BeB⁸⁺ at a bond length of 2, lowest π state: bounding the mean inverse distance from the nucleus of charge 5 from both sides by a moment bootstrap

An electron moves around two fixed nuclei on the z axis: A, of charge 5, at z = −1, and B, of charge 4, at z = 1. The boron nucleus is A, not B. The electron's distances are a from A and b from B. E is the lowest level with angular momentum 1 about the z axis. In atomic units, without the constant Coulomb energy between A and B,
  H = −∇²/2 + V, with V = −5/a − 4/b.
Take it as known from a trial state that E ≤ −5.1349. The trial state's other means are not bounds, however. The task is to bound the mean inverse distance from the nucleus of charge 5 in the exact state, without a basis set.

The configurations are |a − b| ≤ 2 ≤ a + b. Let c = (a² + b² − 4)/(2ab), the cosine of the angle between the directions to A and B. The lowest state is unique and has no nodes beyond those that its symmetry forces, so it is χ times a function of a and b, where χ = x + iy. As ∇²χ = 0, ∇²(χf) = χΔf, where Δf = ∇²f + 2∇χ·∇f/χ. Then
  |∇a|² = 1, |∇b|² = 1, ∇a·∇b = c, Δa = 4/a, Δb = 4/b.
The quantity to bound is the mean of O = 1/a. In the trial state, which comes from a large variational calculation, this mean is about 1.18 (computed).

Let ψ be the lowest state, ⟨X⟩ the mean of X with weight |ψ|², and g = ∇ ln(ψ/χ). For any function f, ⟨f(H − E)⟩ = 0, which after integrating by parts reads
  ⟨f|g|²/2 + f(V − E) − Δf/4⟩ = 0.
For any vector field Y, integrating by parts gives
  ⟨Y·g + div Y/2⟩ = 0,
where div includes the weight |χ|², so that div(h∇v) = ∇h·∇v + hΔv. Here Y and ∇f must stay bounded near the charges, have no jumps, and grow at most like a power, so that no boundary term is left. The bootstrap keeps a few of these identities, forgets that they come from a wave function, and allows any probability distribution of the configuration and of g that satisfies them. The bound is the most extreme mean of any allowed distribution. An identity that this distribution already satisfies can't improve it alone. One that it violates may not either, if other distributions tie with it. To prove a bound, add the identities with multipliers, so that f and Y become sums. Completing the square in g gives
  ⟨f(V − E) − Δf/4 + div Y/2 − |Y|²/(2f)⟩ ≤ 0, provided that f ≥ 0.
As f ≥ 0, this stays true with E raised to −5.1349. Call the function in these brackets U. Then if O + U ≥ C everywhere, ⟨O⟩ ≥ C, and if O − U ≤ C everywhere, ⟨O⟩ ≤ C. “Proved” means that this was verified rigorously for all configurations by Bernstein subdivision. Proved bounds are rounded outwards. Limits are for ε → 0⁺, and a vanishing probability can still add to a mean that is large there. The distributions are rounded, so they meet even the kept identities only to within about 3% of their terms.

Each round scans a list of 26 simple identities (27 for the upper bound) for single additions, taking each f with its matching Y. It also looks for groups, by adding all the identities up to some degree and, if they gain, dropping the least useful in turn. It sets aside additions that gain too little, are numerically doubtful, or would bring more than 6 new identities or 14 in all. Of the rest it keeps the one with the largest estimate of ln(old gap/new gap)/(n + 1), even if another has a better bound. Here n is the number of identities added, and the gap is to the trial state's mean of O. Any other additions shown are picked afterwards, and only if their bounds are worse and don't nearly tie. The tests on the distributions also come afterwards, and play no part in the choice.

First the lower bound. Start with (1), (2) and (3):
  (1) f = 1: ⟨|g|²⟩/2 − 5⟨1/a⟩ − 4⟨1/b⟩ − E = 0.
  (2) Y = ∇a: ⟨∇a·g⟩ + 2⟨1/a⟩ = 0.
  (3) Y = ∇b: ⟨∇b·g⟩ + 2⟨1/b⟩ = 0.
With f = 0.2 and Y = 0.4∇b, ⟨O⟩ ≥ 0.62 is proved.
The allowed distribution with the smallest ⟨O⟩ is about this one (computed), which no wave function has:
  probability 0.46 at a = 3, b = 1 (on the axis, on the side of B), with g = −2∇b
  probability 0.35 at a = 1, b = 3 (on the axis, on the side of A), with g = −2∇b
  probability 0.19 at a = 1.5, b = 0.5 (between A and B, on the side of B), with g = −2∇b
  probability 0.045ε at a = 2 + ε, b = ε (at B), with g = −2∇b

Round 1. Some of the candidate identities, tested on this distribution with E = −5.1349:
  (4) Y = b∇a: ⟨b∇a·g⟩ + 2⟨b/a⟩ + ⟨c⟩/2 = 0.
    Here the left side is −2.83 + 2.53 + 0.31 ≈ 0.01.
  (5) f = a: ⟨a|g|²⟩/2 − ⟨1/a⟩ − 5 − 4⟨a/b⟩ − E⟨a⟩ = 0.
    Here the left side is 4.0 − 0.6 − 5.0 − 8.6 + 10.3 ≈ 0.1.
  (6) Y = a∇b: ⟨a∇b·g⟩ + 2⟨a/b⟩ + ⟨c⟩/2 = 0.
    Here the left side is −4.03 + 4.31 + 0.31 ≈ 0.59.
  (7) Y = b∇b: ⟨b∇b·g⟩ + 5/2 = 0.
    Here the left side is −3.21 + 2.50 ≈ −0.71.
  (8) f = b: ⟨b|g|²⟩/2 − ⟨1/b⟩ − 4 − 5⟨b/a⟩ − E⟨b⟩ = 0.
    Here the left side is 3.21 − 1.00 − 4.00 − 6.33 + 8.24 ≈ 0.12.
  (9) Y = a∇a: ⟨a∇a·g⟩ + 5/2 = 0.
    Here the left side is −2.89 + 2.50 ≈ −0.39.
  (10) f = ab: ⟨ab|g|²⟩/2 − ⟨a/b⟩ − ⟨b/a⟩ − 4⟨a⟩ − 5⟨b⟩ − ⟨c⟩/2 − E⟨ab⟩ = 0.
    Here the left side is 5.1 − 2.2 − 1.3 − 8.1 − 8.0 − 0.3 + 13.2 ≈ −1.6.
  (11) Y = ab∇a: ⟨ab∇a·g⟩ + 5⟨b⟩/2 + ⟨ac⟩/2 = 0.
    Here the left side is −4.58 + 4.01 + 0.72 ≈ 0.15.
  (12) Y = ab∇b: ⟨ab∇b·g⟩ + 5⟨a⟩/2 + ⟨bc⟩/2 = 0.
    Here the left side is −5.15 + 5.04 + 0.71 ≈ 0.60.
Adding identities to those kept so far would give (computed):
  (4), (7) and (8): no gain (meaning under about 1% of what is left to gain)
  (5), (6) and (9): ⟨O⟩ ≥ 0.68
  (4), (5), (6) and (7): ⟨O⟩ ≥ 0.90
  (10), (11) and (12): no gain
Keep (4), (5), (6) and (7). Leaving one of them out would give, for example (computed):
  (4), (5) and (6) alone: ⟨O⟩ ≥ 0.77
  (4), (5) and (7) alone: ⟨O⟩ ≥ 0.82
With f = 0.517 + 0.18a and Y = (0.29 + 0.47b)∇a + (0.9 + 0.5a − 0.4b)∇b, ⟨O⟩ ≥ 0.88 is proved.
The allowed distribution with the smallest ⟨O⟩ is about this one (computed), which no wave function has:
  probability 0.737 at a = 0.94, b = 1.91 (on the side of A), with g = −1.73∇a − 0.883∇b
  probability 0.17 at a = 2.76, b = 0.76 (on the axis, on the side of B), with g = −0.638∇a − 1.95∇b
  probability 0.066 at a = 1.4, b = 0.6 (between A and B, on the side of B), with g = −0.744∇a − 1.77∇b
  probability 0.027 at a = 4, b = 6 (on the axis, on the side of A), with g = −2.51∇a − 0.4∇b

Round 2. Some of the candidate identities, tested on this distribution with E = −5.1349:
  (13) f = a³: ⟨a³|g|²⟩/2 − 9⟨a⟩/2 − 4⟨a³/b⟩ − 5⟨a²⟩ − E⟨a³⟩ = 0.
    Here the left side is 20.7 − 6.1 − 22.5 − 12.5 + 31.3 ≈ 10.9.
  (14) Y = a³∇a: ⟨a³∇a·g⟩ + 7⟨a²⟩/2 = 0.
    Here the left side is −15.2 + 8.8 ≈ −6.4.
  (15) Y = a³∇b: ⟨a³∇b·g⟩ + 2⟨a³/b⟩ + 3⟨a²c⟩/2 = 0.
    Here the left side is −15.2 + 11.2 + 2.5 ≈ −1.5.
  (16) f = b²: ⟨b²|g|²⟩/2 − 5/2 − 5⟨b²/a⟩ − 4⟨b⟩ − E⟨b²⟩ = 0.
    Here the left side is 10.1 − 2.5 − 15.8 − 7.0 + 19.4 ≈ 4.2.
  (17) Y = b²∇a: ⟨b²∇a·g⟩ + 2⟨b²/a⟩ + ⟨bc⟩ = 0.
    Here the left side is −8.06 + 6.31 + 0.46 ≈ −1.29.
  (18) Y = b²∇b: ⟨b²∇b·g⟩ + 3⟨b⟩ = 0.
    Here the left side is −6.17 + 5.22 ≈ −0.95.
  (8) as above.
    Here the left side is 4.11 − 0.72 − 4.00 − 8.07 + 8.93 ≈ 0.25.
  (10) as above.
    Here the left side is 6.8 − 1.2 − 1.6 − 5.4 − 8.7 − 0.1 + 12.2 ≈ 2.0.
  (11) as above.
    Here the left side is −5.21 + 4.35 + 0.29 ≈ −0.57.
  (12) as above.
    Here the left side is −4.37 + 3.41 + 0.23 ≈ −0.73.
  (9) as above.
    Here the left side is −2.72 + 2.50 ≈ −0.22.
Adding identities to those kept so far would give (computed):
  (13), (14) and (15): ⟨O⟩ ≥ 0.982
  (16), (17) and (18): ⟨O⟩ ≥ 0.906
  (8): ⟨O⟩ ≥ 0.901
  (10), (11) and (12): ⟨O⟩ ≥ 0.908
  (9): ⟨O⟩ ≥ 0.900
Keep (13), (14) and (15). Leaving one of them out would give, for example (computed):
  (13) and (14) alone: ⟨O⟩ ≥ 0.902
With f = 0.905 + 0.03a + 0.053a³ and Y = (1.4 + 0.21b + 0.006a³)∇a + (0.72 + 0.4a − 0.3b + 0.16a³)∇b, ⟨O⟩ ≥ 0.973 is proved.
The allowed distribution with the smallest ⟨O⟩ is left out, because once rounded it would make an addition that gains look useless.

Round 3. Some of the candidate identities:
  (19) f = a²b: ⟨a²b|g|²⟩/2 − ⟨a²/b⟩ − 5⟨b⟩/2 − 4⟨a²⟩ − 5⟨ab⟩ − ⟨ac⟩ − E⟨a²b⟩ = 0.
  (20) Y = a²b∇a: ⟨a²b∇a·g⟩ + 3⟨ab⟩ + ⟨a²c⟩/2 = 0.
  (21) Y = a²b∇b: ⟨a²b∇b·g⟩ + 5⟨a²⟩/2 + ⟨abc⟩ = 0.
Adding identities to those kept so far would give (computed):
  (18): no gain
  (9): ⟨O⟩ ≥ 0.986
  (8): ⟨O⟩ ≥ 1.010
  (17): ⟨O⟩ ≥ 0.985
  (19), (20) and (21): ⟨O⟩ ≥ 1.083
Keep (19), (20) and (21). Leaving one of them out would give, for example (computed):
  (19) and (21) alone: ⟨O⟩ ≥ 1.052
  (19) and (20) alone: ⟨O⟩ ≥ 1.011
With f = 1.069 + 0.376a + 0.139a³ − 0.064a²b and Y = (2.67 − 0.03b + 0.04a³ + 0.2a²b)∇a + (0.032 + 1.4a − 0.03b + 0.4a³ − 0.4a²b)∇b, ⟨O⟩ ≥ 1.079 is proved.
One more round was tried, but did not end in a better proved bound.

Now the upper bound. Start with (1), (2) and (3).
With f = 0.148 and Y = 0.87∇a + 0.3∇b, ⟨O⟩ ≤ 3.9 is proved.
The allowed distribution with the largest ⟨O⟩ is about this one (computed), which no wave function has:
  probability 1 at a = 1, b = 3 (on the axis, on the side of A), with g = −5.88∇a − 2.03∇b
  probability 3.5ε at a = 2 + ε, b = ε (at B), with g = −5.88∇a − 2.03∇b
  probability 2.8ε at a = ε, b = 2 + ε (at A), with g = −5.88∇a − 2.03∇b

Round 1. Some of the candidate identities, tested on this distribution with E = −5.1349:
  (8) as above.
    Here the left side is 93.9 − 3.8 − 4.0 − 43.0 + 15.4 ≈ 58.5.
  (4) as above.
    Here the left side is −23.7 + 17.2 + 0.5 ≈ −6.0.
  (9) as above.
    Here the left side is −7.91 + 2.50 ≈ −5.41.
  (7) as above.
    Here the left side is −23.7 + 2.5 ≈ −21.2.
  (22) f = a²: ⟨a²|g|²⟩/2 − 5/2 − 4⟨a²/b⟩ − 5⟨a⟩ − E⟨a²⟩ = 0.
    Here the left side is 31.3 − 2.5 − 57.3 − 5.0 + 5.1 ≈ −28.4.
  (23) Y = a²∇a: ⟨a²∇a·g⟩ + 3⟨a⟩ = 0.
    Here the left side is −7.91 + 3.00 ≈ −4.91.
  (24) Y = a²∇b: ⟨a²∇b·g⟩ + 2⟨a²/b⟩ + ⟨ac⟩ = 0.
    Here the left side is −7.9 + 28.7 + 1.0 ≈ 21.8.
Adding identities to those kept so far would give (computed):
  (4), (8) and (9): ⟨O⟩ ≤ 1.41
  (4), (7) and (8): ⟨O⟩ ≤ 1.70
  (22), (23) and (24): ⟨O⟩ ≤ 1.66
Keep (4), (8) and (9). Leaving one of them out would give, for example (computed):
  (4) and (8) alone: ⟨O⟩ ≤ 1.78
  (8) and (9) alone: ⟨O⟩ ≤ 3.05
With f = 0.029 + 0.391b and Y = (−0.07 − 0.05a + 1.3b)∇a + 0.4∇b, ⟨O⟩ ≤ 1.42 is proved.
The allowed distribution with the largest ⟨O⟩ is about this one (computed), which no wave function has:
  probability 0.748 at a = 0.61, b = 2.08 (on the side of A), with g = −3.09∇a − 0.47∇b
  probability 0.13 at a = 2.94, b = 0.94 (on the axis, on the side of B), with g = −2.53∇a − 1.01∇b
  probability 0.067 at a = 1.81, b = 0.19 (between A and B, on the side of B), with g = −0.84∇a − 3.87∇b
  probability 0.055 at a = 0.55, b = 2.06 (on the side of A), with g = −3.09∇a − 0.48∇b

Round 2. Some of the candidate identities, tested on this distribution with E = −5.1349:
  (5) as above.
    Here the left side is 5.52 − 1.41 − 5.00 − 5.12 + 5.08 ≈ −0.93.
  (6) as above.
    Here the left side is −2.36 + 2.56 + 0.14 ≈ 0.34.
  (7) as above.
    Here the left side is −2.66 + 2.50 ≈ −0.16.
Adding identities to those kept so far would give (computed):
  (6): ⟨O⟩ ≤ 1.396
  (5) and (7): ⟨O⟩ ≤ 1.314
Keep (5) and (7). Leaving one of them out would give, for example (computed):
  (5) alone: ⟨O⟩ ≤ 1.350
  (7) alone: ⟨O⟩ ≤ 1.404
With f = 0.89 − 0.4a + 0.491b and Y = (1.84 − 1.18a + 1.6b)∇a + (1 − 0.13b)∇b, ⟨O⟩ ≤ 1.321 is proved.
The allowed distribution with the largest ⟨O⟩ is about this one (computed), which no wave function has:
  probability 0.839 at a = 0.96, b = 1.9 (on the side of A), with g = −2.6∇a − 0.52∇b
  probability 0.12 at a = 0.3, b = 2.29 (on the side of A), with g = −2.72∇a − 0.37∇b
  probability 0.022 at a = 1.63, b = 0.45 (on the side of B), with g = −1.39∇a − 2.05∇b
  probability 0.019 at a = 1.7, b = 0.6 (on the side of B), with g = −1.57∇a − 1.83∇b
  probability 0.072ε at a = 1/ε + 2, b = 1/ε (far away, on the axis, on the side of B), with g = −4.62∇a + 1.43∇b

Round 3. Some of the candidate identities, tested on this distribution with E = −5.1349:
  (6) as above.
    Here the left side is −1.14 + 1.15 + 0.11 ≈ 0.12.
  (22) as above.
    Here the left side tends to +∞.
  (24) as above.
    Here the left side tends to −∞.
  (10) as above.
    Here the left side tends to +∞.
  (11) as above.
    Here the left side tends to −∞.
  (12) as above.
    Here the left side tends to −∞.
  (23) as above.
    Here the left side tends to −∞.
Adding identities to those kept so far would give (computed):
  (6): ⟨O⟩ ≤ 1.310
  (10), (11) and (12): ⟨O⟩ ≤ 1.288
  (22), (23) and (24): ⟨O⟩ ≤ 1.241
Keep (22), (23) and (24). Leaving one of them out would give, for example (computed):
  (22) and (24) alone: ⟨O⟩ ≤ 1.275
With f = 1.9044 − 1.5a + 0.274b + 0.31a² and Y = (3.92 − 3.65a + b + 0.8a²)∇a + (0.898 − 0.12b − 0.05a²)∇b, ⟨O⟩ ≤ 1.244 is proved.
The allowed distribution with the largest ⟨O⟩ is about this one (computed), which no wave function has:
  probability 0.661 at a = 0.86, b = 1.92 (on the side of A), with g = −2.4∇a − 0.46∇b
  probability 0.18 at a = 1.69, b = 2.55 (on the side of A), with g = −2.71∇a − 0.47∇b
  probability 0.089 at a = 0.28, b = 2.28 (on the axis, on the side of A), with g = −2.46∇a − 0.29∇b
  probability 0.065 at a = 1.325, b = 0.675 (between A and B, on the side of B), with g = −1.8∇a − 1.13∇b
  probability 0.005 at a = 3, b = 1 (on the axis, on the side of B), with g = −2.5∇a − 0.7∇b

Round 4. Some of the candidate identities, tested on this distribution with E = −5.1349:
  (12) as above.
    Here the left side is −2.68 + 2.50 + 0.31 ≈ 0.13.
  (19) as above.
    Here the left side is 9.2 − 0.7 − 4.9 − 4.7 − 10.0 − 0.2 + 12.3 ≈ 1.0.
  (20) as above.
    Here the left side is −6.48 + 5.99 + 0.16 ≈ −0.33.
  (21) as above.
    Here the left side is −3.68 + 2.92 + 0.64 ≈ −0.12.
  (18) as above.
    Here the left side is −5.67 + 5.94 ≈ 0.27.
  (6) as above.
    Here the left side is −1.15 + 1.14 + 0.11 ≈ 0.10.
Adding identities to those kept so far would give (computed):
  (12): ⟨O⟩ ≤ 1.231
  (19), (20) and (21): ⟨O⟩ ≤ 1.235
  (18): ⟨O⟩ ≤ 1.237
  (6): ⟨O⟩ ≤ 1.218
Keep (6). With f = 2.01 − 1.4a + 0.328b + 0.24a² and Y = (4.51 − 3.5a + b + 0.6a²)∇a + (0.656 + 0.4a − 0.06b − 0.15a²)∇b, ⟨O⟩ ≤ 1.221 is proved.

Together, 1.079 ≤ ⟨O⟩ ≤ 1.221.